Three proposed lower bounds for masses 1, 1 and 1 and charges −1, −1/2 and 2

In the 3D continuum (ħ = 1), three particles with masses 1, 1 and 1 and charges −1, −1/2 and 2 have
H = p₁²/2 + p₂²/2 + p₃²/2 + 1/(2r₁₂) − 2/r₁₃ − 1/r₂₃.
E is the bottom of the spectrum at zero total momentum, with no exchange symmetry imposed.
Test these claims.
(a) p₃² = (p₁ + p₂)² ≤ 2p₁² + 2p₂² decouples the particles, with masses 1/3 and 1/3. Dropping the repulsion, E ≥ −(1/3)·2²/2 − (1/3)·1²/2.
(b) Particle 1 has at least −1, and screens particle 2's attraction from 1 to 1/2, so E ≥ −1 − (1/2)·(1/2)²/2.
(c) Give each attracted particle half of p₃²/2, for reduced masses 2/3 and 2/3, and drop the repulsion: E ≥ −(2/3)·2²/2 − (2/3)·1²/2.

Final and intermediate bounds are rounded outwards (lower ones down, upper ones up), with their coefficients rounded in the safe direction and the masses around a fixed centre up. Gaps come from the printed bounds.

1. A trial state. Any state's mean energy bounds E from above. Put r₁₂ = x + y, r₁₃ = x + z, r₂₃ = y + z, with volume r₁₂r₁₃r₂₃ dx dy dz. For the weight exp(−αx − βy − γz), let Π = αβγ. In units of 1/Π³, the overlap (the integral of 1) is 2(α + β + γ)(αβ + αγ + βγ) − 4Π, and the integral of 1/r₁₂ is 2α²β² + (α + β + γ)Π. By parts, ψ = e^(−F) has ⟨p²⟩ = ⟨∇²F⟩/2. Take ψ = exp(−r₁₂/2 − 4r₁₃ − r₂₃).
ψ² has (α, β, γ) = (9, 3, 10), Π = 270 and overlap 2·22·147 − 4·270 = 5388. 1/r₁₂ gives 2·27² + 5940 = 7398, 1/r₁₃ gives 2·90² + 5940 = 22140 and 1/r₂₃ gives 2·30² + 5940 = 7740.
Then p₁² gives (1/2)·7398 + 4·22140 = 92259, p₂² gives (1/2)·7398 + 7740 = 11439 and p₃² gives 4·22140 + 7740 = 96300. The kinetic energy is (1/2)·92259 + (1/2)·11439 + (1/2)·96300 = 99999 and the net attraction is −(1/2)·7398 + 2·22140 + 7740 = 48321.
Multiplying the exponents by λ gives ⟨H⟩ ≤ 18.5596λ² − 8.96826λ. At λ ≈ 0.2416, E ≤ −8.96826²/(4·18.5596) ≤ −1.0833.

2. A bound that holds. Since p₃² = (p₁ + p₂)² = 0.23p₁² − 23p₂²/77 + (100/77)(0.77p₁ + p₂)², the kinetic energy is at least that of masses 0.814 and 1.43 around a fixed centre. Without 1/(2r₁₂) the ground state is exp(−1.628r₁₃ − 1.43r₂₃), at −1.628 − 0.715 = −2.343, and the next level is 0.53625 higher. The bare ground state has ⟨r₁₂⟩ = 3/3.256 + 3/2.86 − (3·1.628² + 7·1.628·1.43 + 3·1.43²)/(2·3.058³) ≤ 1.440, so by Cauchy–Schwarz 1/(2r₁₂) is at least (1/2)/1.440 times its projector. That lifts this one state and leaves the next level where it is.
E ≥ −2.343 + min((1/2)/1.440, 0.53625) = −8981/4500 ≥ −1.9958.

3. The claims.
(a) comes to −0.8334 (rounded down), and is false: the trial state lies at least 0.2499 below it. That raises the kinetic energy, where a lower bound has to lower it.
(b) comes to −1.0625, and is false: the trial state lies at least 0.0208 below it. By Newton's theorem 1/(2r₂₃) is the most that a spherical cloud can repel, so this is an upper bound.
(c) comes to −1.6667 (rounded down), and is sound. The two atoms don't commute, but a sum of operators is at least the sum of their minima.

Result: −1.6667 ≤ E ≤ −1.0833. Relative to the trial state's total binding, 1.0833, the gaps are 84.2% (Bazley) and 53.9% (claim (c)).